Two-sided bounds on the π ionization energies of cis-hex-3-ene-1,5-diyne

cis-Hex-3-ene-1,5-diyne, C₆H₄, has the SMILES C#C/C=C\C#C, whose order numbers its heavy atoms. It is held planar, with these (y, z) in Å and their images under y → −y: C1 (2.23, −1.06), C2 (1.50, −0.10), C3 (0.68, 1.06), H on C1 (2.86, −1.92). The other hydrogens lie on the outer bisectors, with C–H = 1.09 Å. Ĥ is the Coulomb Hamiltonian of 6 π electrons (34 more are frozen) in 6 orbitals: π₁² π₂² π₃² of Hartree–Fock (RHF) in cc-pVDZ, and the 3 virtual π combinations closest to the STO-3G space. Its rounded integrals define a finite-basis problem, not the continuum one. Energies are in eV, with totals counted from E(RHF) = −229.400 Eh. The Fock levels are π₁ −13.38 (25% each on C3 and C4), π₂ −11.41 (26% each on C2 and C5), π₃ −8.82 (22% each on C3 and C4), π₄ 4.48 (30% each on C3 and C4), π₅ 10.21 (25% each on C2 and C5) and π₆ 12.62 (20% each on C2 and C5). Percentages are uncertified weights of orbitals on atoms and, below, of vectors in excitations i → a of the RHF determinant (only the largest are listed).

ψ is the lowest of 92 ¹A₁ states (in C₂v). Bound the vertical ionization energies I₁ ≤ I₂ ≤ …, counted within each symmetry, to ²B₁ and ²A₂ states of C₆H₄⁺ in the same orbitals, with trial spaces of up to n + 1 holes and n particles (1h, 2h1p, …) and sharp floors under higher levels. Bounds are rounded outwards. Widths are taken from the printed bounds; other table entries, intermediate steps and diagnostics use unrounded values.

As exceptions, the intervals for I + ε and comparisons between bounds come from the printed numbers. In the tables, the Ritz value θ₁ is an upper bound, and so is rounded up.

A converged Temple bound fixes ψ's energy at −1.9333. Counted from there, Ritz values θ_j are upper bounds on I_j. Let W be the Gram matrix of their residuals, with W₁₁ = σ₁². Let β_m be level m + 1, rounded down after an untimed diagonalization and proved by a Cholesky factorization, so that I_(m+1) ≥ β_m. If θ_m < β_m, the eigenvalues of the m×m matrix θ_j δ_jk − W_jk/√((β_m − θ_j)(β_m − θ_k)) are lower bounds on I₁ to I_m (Lehmann; Temple for m = 1).

²B₁ has 105 states, beginning with 93% π₃ hole, 80% π₁ hole, 44% π₂ π₃ → π₄ and 56% π₂ π₃ → π₄, and β₁ = 12.96, β₂ = 17.30 and β₃ = 17.71. The bare π₃ hole has θ = 8.824 + 1.933, and 22% of its variance is from 2h1p terms; its largest part is 11% π₁ π₂ π₃ → π₅ π₆. At 2h1p, θ₁ = 10.200, θ₂ = 14.068, W₁₁ = 23.93, W₂₂ = 23.69 and |W₁₂| = 0.9435. Temple gives I₁ ≥ 10.200 − 23.93/(12.96 − 10.200) ≈ 1.52. For m = 2 the diagonal is 10.200 − 23.93/7.100 = 6.83 and 14.068 − 23.69/3.232 = 6.74, and the coupling 0.9435/√(7.100×3.232) = 0.197, so I₁ ≥ 6.58 and I₂ ≥ 6.98.
space | size | ms | θ₁ | σ₁ | I₁ ≥ (m = 1) | I₁ ≥ (m = 2) | I₁ ≥ (m = 3) | I₂ without β₁
1h | 2 | 0.3 | 10.76 | 5.86 | −4.83 | −4.16 | – | [5.55, 15.32]
2h1p | 15 | 0.3 | 10.20 | 4.89 | 1.52 | 6.58 | – | [6.98, 14.07]
3h2p | 53 | 0.4 | 9.25 | 1.40 | 8.72 | 9.00 | −199 | [12.19, 13.08]
4h3p | 90 | 0.5 | 9.23 | 0.937 | 8.98 | 9.11 | 9.09 | [12.73, 13.00]
5h4p | 104 | 0.6 | 9.2036 | 0.00144 | 9.2035 | 9.2035 | 9.2035 | [12.9645, 12.9648]
At 2h1p, m = 2 is 2.4 times as tight as Temple. At 3h2p, m = 3 is 390 times looser than Temple.

²A₂ has 105 states, beginning with 87% π₂ hole, 77% π₃² → π₄, 31% π₁ π₃ → π₄ and 39% π₁ π₃ → π₄, and β₁ = 14.49, β₂ = 17.82 and β₃ = 18.74. The bare π₂ hole has θ = 11.414 + 1.933, and 18% of its variance is from 2h1p terms; its largest part is 18% π₁ π₂ π₃ → π₄ π₆. At 3h2p, Temple gives I₁ ≥ 11.530 − 1.601²/(14.49 − 11.530) ≈ 10.66.
space | size | ms | θ₁ | σ₁ | I₁ ≥ (m = 1) | I₁ ≥ (m = 2) | I₁ ≥ (m = 3)
1h | 1 | 0.1 | 13.35 | 5.88 | −16.91 | – | –
2h1p | 15 | 0.2 | 12.60 | 4.97 | −0.49 | 5.74 | –
3h2p | 52 | 0.3 | 11.54 | 1.60 | 10.66 | 10.39 | −2.13
4h3p | 90 | 0.4 | 11.49 | 1.07 | 11.10 | 11.30 | 11.32
5h4p | 103 | 0.5 | 11.4623 | 0.0175 | 11.4621 | 11.4622 | 11.4622
At 4h3p, m = 3 is 2.3 times as tight as Temple. At 3h2p, m = 3 is 16 times looser than Temple.

The best bounds, including those from β, compare with Koopmans' theorem (ε is the Fock level, as rounded) as follows, for the distinct tabulated levels enclosed to within 2 eV:
state | largest part | I | width/I | Koopmans' −ε | I + ε
1 ²B₁ | 93% π₃ hole | [9.2035, 9.2036] | 0.0011% | 8.82 | [0.3835, 0.3836]
1 ²A₂ | 87% π₂ hole | [11.4622, 11.4623] | 0.00087% | 11.41 | [0.0522, 0.0523]
2 ²B₁ | 80% π₁ hole | [12.9645, 12.9648] | 0.0023% | 13.38 | [−0.4155, −0.4152]